Relaxation of a shock in a biased exclusion process with up to 4 particles a site

A particle hops from a site with a to a neighbour with b at rate u(a)v(b) times 25/26 to the right and 1/26 to the left, where u(1…4) = 1, 1, 2, 2 and v(0…3) = 3, 3, 3, 1. Detailed balance makes minus the generator similar to a symmetric H = Σhᵢ on the infinite chain. Bound Δ, the infimum of its positive spectrum over finite changes to the empty chain, the full chain and the kink that is empty on the left and full on the right.

All bounds are rounded outwards (lower ones down, upper ones up). The percentage width comes from the printed bounds, as does the percentage after “at least”, which is rounded down.

By occupations, minus the generator has these nonzero blocks on one bond:
01 10: [[3,−3], [−75,75]]/26, eigenvalues 0, 3
02 11 20: [[3,−3,0], [−75,78,−3], [0,−75,75]]/26, eigenvalues 0, 63/26, 93/26
03 12 21 30: [[6,−6,0,0], [−75,78,−3,0], [0,−75,78,−3], [0,0,−150,150]]/26, eigenvalues 0, 63/26, 93/26, 6
04 13 22 31 40: [[6,−6,0,0,0], [−25,31,−6,0,0], [0,−75,78,−3,0], [0,0,−150,151,−1], [0,0,0,−150,150]]/26, eigenvalues 0, 1.08, 3.11, 5.44, 6.38
14 23 32 41: [[6,−6,0,0], [−25,31,−6,0], [0,−150,151,−1], [0,0,−150,150]]/26, characteristic polynomial x(676x³ − 8788x² + 32773x − 27036), eigenvalues 0, 1.15, 5.44, 6.41
24 33 42: [[3,−3,0], [−25,26,−1], [0,−75,75]]/13, characteristic polynomial x(169x² − 1352x + 2103), eigenvalues 0, (52 − √601)/13, (52 + √601)/13
34 43: [[1,−1], [−25,25]]/13, eigenvalues 0, 2
The largest eigenvalue of any block is at most 13/2. The slowest blocks on two bonds are
4 particles: eigenvalues 0, 1.03, 2.71, 3.00, 3.22, …
5 particles: eigenvalues 0, 1.14, 2.59, 3.13, 4.27, …
6 particles: eigenvalues 0, 1.98, 2.44, 3.43, 3.59, …
7 particles: eigenvalues 0, 1.87, 2.27, 3.08, 3.50, …
8 particles: eigenvalues 0, 0.994, 2.06, 2.53, 3.74, …
9 particles: eigenvalues 0, 1.06, 2.08, 3.70, 5.56, …
244 334 343 424 433 442: [[3,−3,0,0,0,0], [−25,27,−1,−1,0,0], [0,−25,26,0,−1,0], [0,−75,0,78,−3,0], [0,0,−25,−25,51,−1], [0,0,0,0,−75,75]]/13, characteristic polynomial x(169x² − 1690x + 3906)(169x³ − 1690x² + 4782x − 4056), eigenvalues 0, 1.66, 2.45, (65 − √319)/13, 5.88, …
344 434 443: [[1,−1,0], [−25,26,−1], [0,−25,25]]/13, eigenvalues 0, 21/13, 31/13

Upper bounds. A lone particle or hole has the band w(1 − (5/13)cos k), with w = 3 or 2, so Δ ≤ 16/13. A kink's sector has exactly one zero mode, so by min–max the second level of any truncation is at least Δ. The configurations …0044…, …001344…, …0010344…, …002244…, …0014344… give [[6,−6,0,0,0], [−25,36,−3,−6,−2], [0,−75,86,0,0], [0,−75,0,87,0], [0,−50,0,0,61]]/26, whose lowest level is about 0.0110 and whose second is at most 1.09. A droplet, a few particles in the empty chain or holes in the full one, has no zero mode, so its first level counts. It is taken up to translation, at k = 0. Keeping more and more configurations:
sector of | configurations kept | Δ ≤ | seconds, including any abandoned larger truncations
…0044… | 5, 23, 226 | 1.09, 0.9454, 0.93715 | 0.8
…00144… | 7, 29, 272 | 1.15, 1.05, 1.04 | 0.6
…00244… | 8, 32, 290 | 1.88, 1.46, 1.30 | 0.6
…00344… | 7, 29, 272 | 1.83, 1.45, 1.30 | 0.7
…00200… | 3, 5, 9, 15, 31 | 2.57, 2.56, 2.56, 2.56, 2.56 | 0.04
…00300… | 6, 15, 45, 120, 496 | 4.23, 4.13, 4.12, 4.12, 4.12 | 1
…00400… | 7, 22, 95, 372 | 5.16, 4.92, 4.89, 4.89 | 1
…004100… | 12, 45, 238 | 5.68, 5.53, 5.52 | 1
…44244… | 3, 5, 9, 15, 31 | 2.90, 2.65, 2.53, 2.49, 2.47 | 0.04
…44144… | 6, 15, 45, 120, 496 | 4.76, 4.21, 3.90, 3.79, 3.72 | 0.9
…44044… | 7, 22, 95, 372 | 5.63, 5.55, 5.47, 5.22 | 1
…440344… | 12, 45, 238 | 5.68, 5.67, 5.67 | 1

Lower bounds. Let εₘ be the least nonzero level of m consecutive terms with open ends. Terms more than 1 apart commute, so their products are ≥ 0, and ‖h‖ ≤ 13/2. Squaring the block and adding its translates, as Knabe did, then gives Δ ≥ (mεₘ − 13/2)/(m − 1), which no length below makes positive. More flexibly, a semidefinite program makes Σᵢⱼhᵢhⱼ/(m − |i − j|) − γΣhᵢ/m + Y⊗1 − 1⊗Y ≥ 0 on the block, where Y acts on the excited states of m − 1 terms, within each class of strings that they connect. Over all translates Y cancels and only distant products are missing, so H² ≥ γH and Δ ≥ γ.
m | largest matrix | εₘ ≥ | particles in it | unknowns in Y | γ | seconds
2 | 19 | 0.9941 | 8 | 30 | 0.9339 | 0.1
3 | 85 | 0.9539 | 8 | 813 | 0.93698 | 1
4 | 381 | 0.9430 | 12 | – | not run | 0.6

What mattered at m = 3. Each version of that inequality is limited by a worst block state (uncertified), whose products at distance 0, 1, … add up to about the best γ, in units of its energy. With Y = 0 it has 4, 84, 12% of its energy on successive terms, whereas Y forces equal shares.
version | % of its energy in the leading parts of h, by particles n on the bond | products by distance | γ
Y = 0 | n = 4: 84, n = 7: 9, n = 1: 4, n = 6: 2, the rest: 1 | 1.266, −0.446, 0.001 | 0.821
no products beyond distance 1 | n = 4: 86, n = 7: 9, n = 1: 3, n = 6: 2, the rest: <1 | 1.236, −0.301 | 0.9346
full | n = 4: 86, n = 7: 9, n = 1: 2, n = 6: 2, the rest: 1 | 1.233, −0.297, 0.001 | 0.93698

So 0.93698 ≤ Δ ≤ 0.93715, a width of 0.018% of the upper bound. The sector of …0044… therefore has a level at least 23% below the lone particle's and hole's bands.